Partition function of an Ising spin glass on a 3×3 cylinder

Spins σ = ±1 on sites a to i have H = −ΣJσσ′ over 15 bonds.
J = 1: ad, bc, be, fi, hi
J = −1: ab, ci, de, ef
J = 2: bh, cf, dg, gh
J = −2: ag, eh
Bound ln Z at kT = 2.

Bounds are rounded outwards (lower ones down, upper ones up), and the gaps between them come from the printed numbers.

As a trial state, keep only the tree ag, bh, cf, dg, ef, eh, gh, hi. Correlations multiply along it, with t₁ = tanh(1/2) = 0.4621 and t₂ = tanh(1) = 0.7616, so the other bonds' J⟨σσ⟩ are: ab via gh, t₂³; ad via g, −t₂²; bc via hef, t₁t₂³; be via h, −t₂²; ci via feh, −t₁²t₂²; de via gh, t₂³; fi via eh, t₁²t₂. Gibbs–Bogoliubov adds (−2t₂² + t₁²t₂ + 2t₂³ − t₁²t₂² + t₁t₂³)/T to 9 ln 2 + 6 ln cosh(1) + 2 ln cosh(1/2), so ln Z ≥ 9.064. Retuning the tree's correlations gives 9.156, with ef moving most, to −0.67.

If a random tree contains each bond with probability ρ, then H is the mean of tree models with couplings J/ρ, and convexity bounds ln Z from above. With the two trees
ab, ag, bh, cf, ci, de, dg, ef
ad, ag, bc, be, eh, fi, gh, hi
equally likely, ln Z ≤ 9 ln 2 + (11/2) ln cosh(1) + (5/2) ln cosh(2) ≤ 11.937. Weighting all spanning trees by Π|J| makes ρ = |J| times the effective resistance: it runs from 60/169 on be to 116/169 on cf. The unrounded values give 11.854.

Any n sites can hold Σρ ≤ n − 1, and within that limit the best ρ evens out |J|/ρ. Taking the densest part each time, and then contracting it, gives the bonds among a, b, d, e, g, h, with Σ|J| = 14 for five tree bonds; then the rest, with Σ|J| = 7 for three tree bonds. So ln Z ≤ 9 ln 2 + 5 ln cosh(7/5) + 3 ln cosh(7/6) ≤ 11.766, whatever the signs.

Splitting Z by the relative signs of some spins merges them into one, which feels the sum of their fields. Each line bounds one branch's ln Z with its own best ρ, after any constant ΣJσσ′/T among the merged spins.
b = e: field −a + c − d − f; 1/2 + 8 ln 2 + 2 ln cosh(5/4) + 5 ln cosh(11/10) ≤ 9.8764
b = −e: field −a + c + d + f + 4h; −1/2 + 8 ln 2 + ln cosh(2) + 3 ln cosh(3/2) + 3 ln cosh(7/6) ≤ 10.6348
b = e = i: field −a − d + h; 1/2 + 7 ln 2 + 4 ln cosh(5/4) + ln cosh(1) ≤ 8.3288
b = e = −i: field −a + 2c − d − 2f − h; 1/2 + 7 ln 2 + 2 ln cosh(3/2) + 4 ln cosh(5/4) ≤ 9.6059
b = −e = i: field −a + d + 2f + 5h; −1/2 + 7 ln 2 + ln cosh(5/2) + 3 ln cosh(3/2) + 2 ln cosh(1) ≤ 9.5995
b = −e = −i: field −a + 2c + d + 3h; −1/2 + 7 ln 2 + 4 ln cosh(3/2) + 2 ln cosh(1) ≤ 8.6414
b = e = i = g: field −3a + d + 3h; 1/2 + 6 ln 2 + 2 ln cosh(3/2) + 2 ln cosh(1) ≤ 7.2374
b = e = i = −g: field a − 3d − h; 1/2 + 6 ln 2 + ln cosh(3/2) + 2 ln cosh(1) + ln cosh(1/2) ≤ 6.5020
b = e = −i = g: field −3a + 2c + d − 2f + h; 1/2 + 6 ln 2 + 3 ln cosh(3/2) + ln cosh(1) + ln cosh(1/2) ≤ 7.7791
b = e = −i = −g: field a + 2c − 3d − 2f − 3h; 1/2 + 6 ln 2 + 4 ln cosh(3/2) + ln cosh(1) ≤ 8.5145
b = −e = i = g: field −3a + 3d + 2f + 7h; −1/2 + 6 ln 2 + ln cosh(7/2) + 2 ln cosh(7/4) + 2 ln cosh(1) ≤ 9.5075
b = −e = i = −g: field a − d + 2f + 3h; −1/2 + 6 ln 2 + ln cosh(3/2) + 2 ln cosh(1) + 2 ln cosh(3/4) ≤ 5.8985
b = −e = −i = g: field −3a + 2c + 3d + 5h; −1/2 + 6 ln 2 + ln cosh(5/2) + 2 ln cosh(7/4) + 2 ln cosh(1) ≤ 8.5133
b = −e = −i = −g: field a + 2c − d + h; −1/2 + 6 ln 2 + 2 ln cosh(1) + 2 ln cosh(3/4) + ln cosh(1/2) ≤ 5.1631
The table sums Z over these branches and those of further splits, giving each its own retuned tree for the lower bound. The spins are picked greedily for the upper bound, in an untimed search. Gaps are relative to ln Z − 9 ln 2, which by enumeration is 3.133.
spins merged | ln Z ≥ | ln Z ≤ | gap | time
be | 9.233 | 11.019 | 57% | 0.09 s
bei | 9.266 | 10.582 | 42% | 0.1 s
beig | 9.321 | 10.255 | 30% | 0.2 s
beiga | 9.338 | 9.604 | 8.5% | 0.1 s
beigac | 9.370 | 9.371 | 0.032% | 0.05 s

Of three rings of 3 bonds, all are frustrated; of six rings of 4 bonds, bcfe and bcih are frustrated. Enumeration gives the levels −15 (×2), −13 (×2), −11 (×8), −9 (×28), … and ln Z = 9.371. Bethe's choice ρ = 1 gives 9.922, which the bounds already show to be too high. At other temperatures, without branching, ln Z is bounded as follows.
T | tree ≥ | exact | reweighted ≤
8 | 6.42 | 6.48 | 6.67
4 | 6.98 | 7.13 | 7.86
1 | 15.89 | 15.92 | 21.74
1/2 | 30.71 | 30.71 | 42.70